A particle in a polyomino of 15 squares

· · A B ·
C D E F ·
G H I J K
L M N O ·

A to O are unit squares. Bound the lowest eigenvalue λ of the continuum −∇² in the lettered region, with ψ = 0 on its walls. Then bound the probabilities of some well-occupied squares.

Bounds, including those on probabilities, are rounded outwards (lower ones down, upper ones up). Gaps and the probabilities' ranges come from the printed bounds.

Enlarging the region lowers λ, so the enclosing 5×4 box gives λ ≥ π²(1/25 + 1/16) ≥ 1.011. Rounding it into a disc of the same area 15 also lowers it (Faber–Krahn), so λ ≥ 2.4048²π/15 ≥ 1.211. Along a wall-to-wall chord of length ℓ, the kinetic energy is at least π²/ℓ² per unit probability. Summed over the axis-parallel chords through a point, 1/ℓ² is 1/25 + 1/16 = 41/400 in I and J; 1/16 + 1/16 = 1/8 in E, F, N and O; 1/25 + 1/9 = 34/225 in G and H; 1/16 + 1/9 = 25/144 in C, D, L and M; 1/16 + 1/4 = 5/16 in A and B; 1/25 + 1 = 26/25 in K. So λ ≥ 41π²/400 ≥ 1.011.

The inscribed 4×3 rectangle CDEFGHIJLMNO gives λ ≤ 25π²/144 ≤ 1.714. A better trial state mixes the normalized ground states of two rectangles, each extended by zero: u₁ on CDEFGHIJLMNO (4×3, level 1.714) and u₂ on ABEFIJNO (2×4, level 3.085). Where they overlap, (∫uᵢuⱼ, ∫∇uᵢ·∇uⱼ) is (0.534, 0.660) for u₁u₂. These are rounded to the safe side, and ψ = 5u₁ + u₂ has ∫ψ² ≥ 31.34 and ∫|∇ψ|² ≤ 52.535, so λ ≤ 1.677.

Hersch's method gives each shared edge its own number p, and adds p∫ψ² over that edge to the energy on one side and −p∫ψ² on the other, which changes nothing in total. Each square then separates into intervals with these Robin coefficients at their ends (∞ at walls), and λ is at least the lowest square's level. The table gives each interval's two coefficients and its ground state, with rounded constants and coordinates measured within the square, and adds up the exact levels, each rounded down.

square | x ends: ground state | y ends: ground state | level ≥
A | (∞, 0.57): sin(1.87x) | (−1.59, ∞): sinh(1.41(1−y)) | 3.486 − 1.993 = 1.493
B | (−0.57, ∞): sin(1.09(1−x)) | (−0.89, ∞): sin(0.568(1−y)) | 1.184 + 0.322 = 1.506
C | (∞, −0.87): sin(0.616x) | (−0.6, ∞): sin(1.05(1−y)) | 0.380 + 1.108 = 1.488
D | (0.87, −0.49): sinh(0.203x + 0.24) | (−0.43, ∞): sin(1.24(1−y)) | −0.042 + 1.527 = 1.485
E | (0.49, 0.49): cos(0.951x − 0.48) | (−0.29, 1.59): sin(0.760(1−y) + 0.45) | 0.904 + 0.578 = 1.482
F | (−0.49, ∞): sin(1.18(1−x)) | (−0.4, 0.89): sin(0.339(1−y) + 0.36) | 1.382 + 0.115 = 1.497
G | (∞, −0.87): sin(0.616x) | (0.64, 0.6): cos(1.06y − 0.54) | 0.380 + 1.121 = 1.501
H | (0.87, −0.13): cos(0.707x − 0.89) | (0.66, 0.43): cos(0.994y − 0.59) | 0.499 + 0.988 = 1.487
I | (0.13, 0.58): cos(0.794x − 0.16) | (0.67, 0.29): cos(0.928y − 0.63) | 0.629 + 0.861 = 1.490
J | (−0.58, 2.91): sin(0.598(1−x) + 0.20) | (0.9, 0.4): cos(1.06y − 0.70) | 0.357 + 1.129 = 1.486
K | (−2.91, ∞): sinh(2.89(1−x)) | (∞, ∞): sin(πy) | −8.365 + 9.869 = 1.504
L | (∞, −0.83): sin(0.702x) | (∞, −0.64): sin(1.00y) | 0.492 + 1.005 = 1.497
M | (0.83, −0.08): cos(0.737x − 0.84) | (∞, −0.66): sin(0.976y) | 0.542 + 0.953 = 1.495
N | (0.08, 0.56): cos(0.749x − 0.11) | (∞, −0.67): sin(0.963y) | 0.560 + 0.927 = 1.487
O | (−0.56, ∞): sin(1.10(1−x)) | (∞, −0.9): sin(0.542y) | 1.209 + 0.294 = 1.503

Hence λ ≥ 1.482, set by E. Subdividing tightens this. Each row below uses the optimal p on its grid for the lower bound, and Rayleigh–Ritz with piecewise biquadratic functions for the upper one. Graded parts grow as 1:3:5:… from both ends.

parts per side | numbers p | functions | lower | upper | gap/upper | time
1 | 21 | 43 | 1.489 | 1.554 | 4.2% | 6 ms
2 equal | 102 | 205 | 1.511 | 1.547 | 2.3% | 20 ms
4 equal | 444 | 889 | 1.526 | 1.544 | 1.2% | 50 ms
8 equal | 1848 | 3697 | 1.5350 | 1.5425 | 0.49% | 0.2 s
8 graded | 1848 | 3697 | 1.5381 | 1.5419 | 0.25% | 0.2 s
16 graded | 7536 | 15073 | 1.5406 | 1.5418 | 0.078% | 0.8 s

The certificate's 1.482 closes 82% of the gap between Faber–Krahn's 1.211 and the upper bound 1.5418.

Add a potential ±v where the ground state has probability P. As a trial state it gives λ(±v) ≤ λ ± vP, so with λ ≤ 1.5418, Hersch's lower bounds on λ(+v) and λ(−v) confine P.

place | v | λ(+v) ≥ | λ(−v) ≥ | proved range of P | best trial state
I | 0.2 | 1.5879 | 1.4901 | 23.0% to 25.9% | 24.5%
H | 0.2 | 1.5783 | 1.4992 | 18.2% to 21.3% | 19.8%
E | 0.2 | 1.5656 | 1.5126 | 11.9% to 14.6% | 13.2%
J | 0.5 | 1.5757 | 1.4977 | 6.7% to 8.9% | 7.7%